Certifying the spin gap of the dianion of 1,2,4,5-tetramethylenebenzene in the Pariser–Parr–Pople model

The neutral parent is C₁₀H₁₀, with the SMILES [CH2]C1=CC(=C)C(=C)C=C1[CH2]. Its 10 carbons, numbered in that order, have one π orbital each, and the 10 bonds are 1–2–3–4–5, 6–7, 8–9–10, 2–9, 4–6 and 6–8. The Hamiltonian is H = −t Σ hᵢⱼ + U Σ nᵢ↑nᵢ↓ + Σ Vᵢⱼ(nᵢ − 1)(nⱼ − 1), where hᵢⱼ = Σσ (c†ᵢσ cⱼσ + h.c.) hops along a bond. Here t = 2.4 eV and U = 11.13 eV. The geometry is idealized as flat, with bonds of 1.4 Å, regular rings and radial bonds from the rings. The last sum has each pair of atoms once. At r Å apart, Vᵢⱼ is the Mataga–Nishimoto form U/(1 + Ur/14.4) rounded to 0.01 eV, which at the shortest distances gives 5.35 eV at 1.40 Å, 3.87 eV at 2.425 Å and 3.52 eV at 2.80 Å.

For 12 π electrons in this finite lattice model, E(S) is the lowest energy with total spin S. Which spin lies lowest, and by how much?

Bounds are rounded outwards (lower ones down, upper ones up). Gaps and percentages come from the rounded numbers.

The Hückel levels are ±5.527, ±3.883, ±3.127, ±1.483 and 0 (twice) eV, so 12 free electrons close a shell below a gap of 1.483 eV. The table has the first four of the five possible spins.

S | multiplets | free electrons | E(S) ≤ (Lanczos vector)
0 | 13,860 | −28.04 | 4.167
1 | 20,790 | −26.56 | 5.194
2 | 8,250 | −23.43 | 6.867
3 | 1,155 | −18.06 | 10.663

The trial states suggest Δ = E(1) − E(0) ≈ 1.027 eV, but a positive lower bound on Δ needs a lower bound on E(1) above 4.167 eV. We minimize ⟨H⟩ over moments for which ⟨A†B⟩ is a positive semidefinite matrix, and verify the dual solution in interval arithmetic. The sector enters as ⟨A†Z⟩ = 0 for Z = Σnᵢ − 12 and the total Sᶻ − S and S⁺, which annihilate a multiplet's top state. Moments are averaged over the four permutations of the atoms that preserve H. Rung 0 draws A and B from 1, cᵢσ, nᵢ, nᵢ↑nᵢ↓, cᵢ↑cᵢ↓ and the spins Sᵢ, and each later rung adds a family, all together with adjoints, spin-rotated images and i ↔ j.

rung | added | moments | seconds | E(0) ≥ | E(1) ≥ | Δ ≥ | Δ ≤
0 | – | 104 and 183 | 0.3 | −3.835 | −2.576 | −6.743 | 9.029
1 | nᵢ↓cᵢ↑ on the 10 atoms | 142 and 259 | 0.4 | 1.091 | 1.763 | −2.404 | 4.103
2 | c†c and cc on all 45 pairs (the D, Q and G conditions) | 864 and 2179 | 62 | 3.573 | 4.539 | 0.372 | 1.621
3 | Sᶻᵢcⱼ↑ + S⁻ᵢcⱼ↓ on the 10 bonds | 952 and 2355 | 70 | 3.600 | 4.551 | 0.384 | 1.594
4 | nᵢcⱼ↑ on the 10 bonds | 1109 and 2676 | 68 | 3.644 | 4.591 | 0.424 | 1.550
5 | c†ⱼ↓cᵢ↑cᵢ↓ on the 10 bonds | 1328 and 3114 | 81 | 3.692 | 4.645 | 0.478 | 1.502
6 | Sᶻᵢcₖ↑ + S⁻ᵢcₖ↓ on the 14 pairs i, k two bonds apart | 1740 and 3993 | 110 | 3.789 | 4.705 | 0.538 | 1.405

Rung 2 is the first to prove Δ > 0, and the last bracket is 84% as wide as the expected gap. For the other spins, rung 2 without the condition on S⁺ gives E(S) ≥ 6.638 eV for all S ≥ 2. So the ground state is a singlet, and these bounds put every other spin at least 0.538 eV higher. The differences of each rung's two lower bounds, 0.672, 0.966, 0.951, 0.947, 0.953 and 0.916 eV from rung 1 on, are only estimates. At rung 2, a rotation-invariant mixture with only ⟨S²⟩ ≥ 2 has 864 moments and gives E(1) ≥ 4.036 eV, a loss of 0.503 eV. Keeping Sᶻ = 1 but dropping the condition on S⁺ gives 4.526 eV, a loss of 0.013 eV.

Some uncertified moments at rung 6, beside the symmetry-averaged trial states', are:

moment | S = 0, optimum | S = 0, trial | S = 1, optimum | S = 1, trial
⟨Sᶻ₁⟩ | 0.000 | 0.000 | 0.194 | 0.204
⟨Sᶻ₂⟩ | 0.000 | 0.000 | 0.017 | 0.010
⟨Sᶻ₃⟩ | 0.000 | 0.000 | 0.079 | 0.071
⟨h₁₂⟩ | 1.291 | 1.331 | 1.123 | 1.135
⟨h₂₃⟩ | 1.053 | 1.067 | 1.013 | 1.039
⟨h₂₉⟩ | 0.712 | 0.668 | 0.832 | 0.829
electrons per orbital at −1.483 | 1.927 | 1.929 | 1.922 | 1.942
electrons per orbital at 0.000 | 1.816 | 1.869 | 1.447 | 1.463
electrons per orbital at 1.483 | 0.293 | 0.227 | 0.945 | 0.970
electrons per orbital at 3.127 | 0.127 | 0.094 | 0.184 | 0.123

For the plain Hubbard model on the same graph, in units of t, the first rungs give these lower bounds on Δ.

model | E(0) ≤ | E(1) ≤ | difference | rung 1 | rung 2 | rung 3
Hubbard, U = 1t | −8.201 | −7.718 | 0.483 | 0.292 | 0.453 | 0.457
Hubbard, U = 2t | −5.053 | −4.663 | 0.390 | −0.110 | 0.269 | 0.287
Hubbard, U = 4t | 0.488 | 0.755 | 0.267 | −0.757 | −0.100 | −0.050